Temple's inequality for a well between two plateaus

(a) A particle on the line has H = −d²/dx² + V with V = 12 tanh⁴x + 9 tanh³x (ħ²/2m = 1). E₀ is its lowest energy. Enclose E₀ from the mean and variance of H in simple states, with a proved bound on the next level.
(b) As in (a), with V = 20 tanh⁴x + 9 tanh³x.
(c) As in (a), with V = 60 tanh⁴x + 9 tanh³x.

Bounds are rounded outwards (lower ones down, upper ones up), ρ is rounded down, and energy variances are rounded up. Gaps and percentages come from the rounded numbers as printed.

(a) Put t = tanh x ∈ (−1, 1), so that t′ = 1 − t² and V = 12t⁴ + 9t³, which tends to 3 on the left and 21 on the right.

Let E₁ be the bottom of the rest of the spectrum. The Rosen–Morse potential V₀ = 35t²/4 + 15t/4 has levels eₙ = 35/4 − (5/2 − n)² − (225/64)/(5/2 − n)² while 5/2 − n > √30/4, and a continuum from 5. Since
  V − V₀ + 39/16 = 12t⁴ + 9t³ − 35t²/4 − 15t/4 + 39/16 = 12(t + 7/8)²(t − 1/2)² + (1/16)(t + 3/2)² ≥ 0
min–max gives E₁ ≥ 79/16 − 39/16 = 5/2.

If E₁ ≥ ρ, then (H − E₀)(H − ρ) ≥ 0, so a state of mean energy η < ρ and variance σ² gives Temple's bounds η − σ²/(ρ − η) ≤ E₀ ≤ η. Take ρ = 5/2.

For ψ = φ = e^(−x) sech²x, (H − 1)ψ = (12t⁴ + 9t³ − 6t² − 4t)φ. Averaging over the normalized φ², (n + 4)⟨tⁿ⁺¹⟩ = n⟨tⁿ⁻¹⟩ − 2⟨tⁿ⟩, so ⟨t⟩ = −1/2, ⟨t²⟩ = 2/5, ⟨t³⟩ = −3/10, ⟨t⁴⟩ = 9/35, ⟨t⁵⟩ = −3/14, ⟨t⁶⟩ = 4/21, ⟨t⁷⟩ = −1/6 and ⟨t⁸⟩ = 5/33. Then
  (ψ, (H − 1)ψ) = ⟨12t⁴ + 9t³ − 6t² − 4t⟩ = 108/35 − 27/10 − 12/5 + 2 = −1/70
  ‖(H − 1)ψ‖² = ⟨144t⁸ + 216t⁷ − 63t⁶ − 204t⁵ − 36t⁴ + 48t³ + 16t²⟩ = 240/11 − 36 − 12 + 306/7 − 324/35 − 72/5 + 32/5 = 106/385
so η = 1 − 1/70 = 69/70 and σ² = 106/385 − (1/70)² < 0.276. Thus E₀ ≥ 69/70 − 0.276/(5/2 − 69/70) = 7452/9275 > 0.803.

So 0.803 ≤ E₀ ≤ 0.986, a gap of 14% of the zero-point energy (1.35). Numerically (uncertified) E₀ ≈ 0.9494. On the same scale the lower bound misses it by 11%, and the upper by 2.7%. By Eckart's inequality this state has a squared overlap of at least (ρ − η)/(ρ − E₀) ≥ (53/35)/(5/2 − 0.803) ≥ 0.89 with the true one.

(b) Put t = tanh x ∈ (−1, 1), so that t′ = 1 − t² and V = 20t⁴ + 9t³, which tends to 11 on the left and 29 on the right.

The Rosen–Morse potential V₀ = 63t²/4 + 7t/2 has levels eₙ = 63/4 − (7/2 − n)² − (49/16)/(7/2 − n)² while 7/2 − n > √7/2, and a continuum from 49/4. Since
  V − V₀ + 23/6 = 20t⁴ + 9t³ − 63t²/4 − 7t/2 + 23/6 = 20(t² + 9t/40 − 5/12)² + (t + 1)(83/240 − 23t/240) + 11/720 ≥ 0
min–max gives E₁ ≥ 901/100 − 23/6 = 1553/300.

Take ρ = 31/6.

For ψ = φ = e^(−x/2) sech³x, (H − 11/4)ψ = (20t⁴ + 9t³ − 12t² − 3t)φ. Averaging over the normalized φ², (n + 6)⟨tⁿ⁺¹⟩ = n⟨tⁿ⁻¹⟩ − ⟨tⁿ⟩, so ⟨t⟩ = −1/6, ⟨t²⟩ = 1/6, ⟨t³⟩ = −1/16, ⟨t⁴⟩ = 1/16, ⟨t⁵⟩ = −1/32, ⟨t⁶⟩ = 1/32, ⟨t⁷⟩ = −7/384 and ⟨t⁸⟩ = 7/384. Then
  (ψ, (H − 11/4)ψ) = ⟨20t⁴ + 9t³ − 12t² − 3t⟩ = 5/4 − 9/16 − 2 + 1/2 = −13/16
  ‖(H − 11/4)ψ‖² = ⟨400t⁸ + 360t⁷ − 399t⁶ − 336t⁵ + 90t⁴ + 72t³ + 9t²⟩ = 175/24 − 105/16 − 399/32 + 21/2 + 45/8 − 9/2 + 3/2 = 133/96
so η = 11/4 − 13/16 = 31/16 and σ² = 133/96 − (13/16)² = 557/768. Thus E₀ ≥ 31/16 − (557/768)/(31/6 − 31/16) = 531/310 > 1.712.

So 1.712 ≤ E₀ ≤ 1.938, a gap of 11% of the zero-point energy (1.98). Numerically (uncertified) E₀ ≈ 1.8946. On the same scale the lower bound misses it by 9.2%, and the upper by 2.2%. By Eckart's inequality this state has a squared overlap of at least (ρ − η)/(ρ − E₀) ≥ (155/48)/(31/6 − 1.712) ≥ 0.934 with the true one.

(c) Put t = tanh x ∈ (−1, 1), so that t′ = 1 − t² and V = 60t⁴ + 9t³, which tends to 51 on the left and 69 on the right.

The Rosen–Morse potential V₀ = 30t² + 5t/2 has levels eₙ = 30 − (5 − n)² − (25/16)/(5 − n)² while 5 − n > √5/2, and a continuum from 55/2. Since
  V − V₀ + 141/32 = 60t⁴ + 9t³ − 30t² − 5t/2 + 141/32 = 60(t² + 3t/40 − 1/4)² + (1 − t)(27t/80 + 47/80) + 11/160 ≥ 0
min–max gives E₁ ≥ 3559/256 − 141/32 = 2431/256.

Take ρ = 28/3.

For ψ = φ = e^(−x/2) sech⁵x, (H − 19/4)ψ = (60t⁴ + 9t³ − 30t² − 5t)φ. Averaging over the normalized φ², (n + 10)⟨tⁿ⁺¹⟩ = n⟨tⁿ⁻¹⟩ − ⟨tⁿ⟩, so ⟨t⟩ = −1/10, ⟨t²⟩ = 1/10, ⟨t³⟩ = −1/40, ⟨t⁴⟩ = 1/40, ⟨t⁵⟩ = −1/112, ⟨t⁶⟩ = 1/112, ⟨t⁷⟩ = −1/256 and ⟨t⁸⟩ = 1/256. Then
  (ψ, (H − 19/4)ψ) = ⟨60t⁴ + 9t³ − 30t² − 5t⟩ = 3/2 − 9/40 − 3 + 1/2 = −49/40
  ‖(H − 19/4)ψ‖² = ⟨3600t⁸ + 1080t⁷ − 3519t⁶ − 1140t⁵ + 810t⁴ + 300t³ + 25t²⟩ = 225/16 − 135/32 − 3519/112 + 285/28 + 81/4 − 15/2 + 5/2 = 863/224
so η = 19/4 − 49/40 = 141/40 and σ² = 863/224 − (49/40)² < 2.36. Thus E₀ ≥ 141/40 − 2.36/(28/3 − 141/40) = 86949/27880 > 3.11.

So 3.11 ≤ E₀ ≤ 3.53, a gap of 12% of the zero-point energy (3.42). Numerically (uncertified) E₀ ≈ 3.412. On the same scale the lower bound misses it by 8.8%, and the upper by 3.5%. By Eckart's inequality this state has a squared overlap of at least (ρ − η)/(ρ − E₀) ≥ (697/120)/(28/3 − 3.11) ≥ 0.933 with the true one.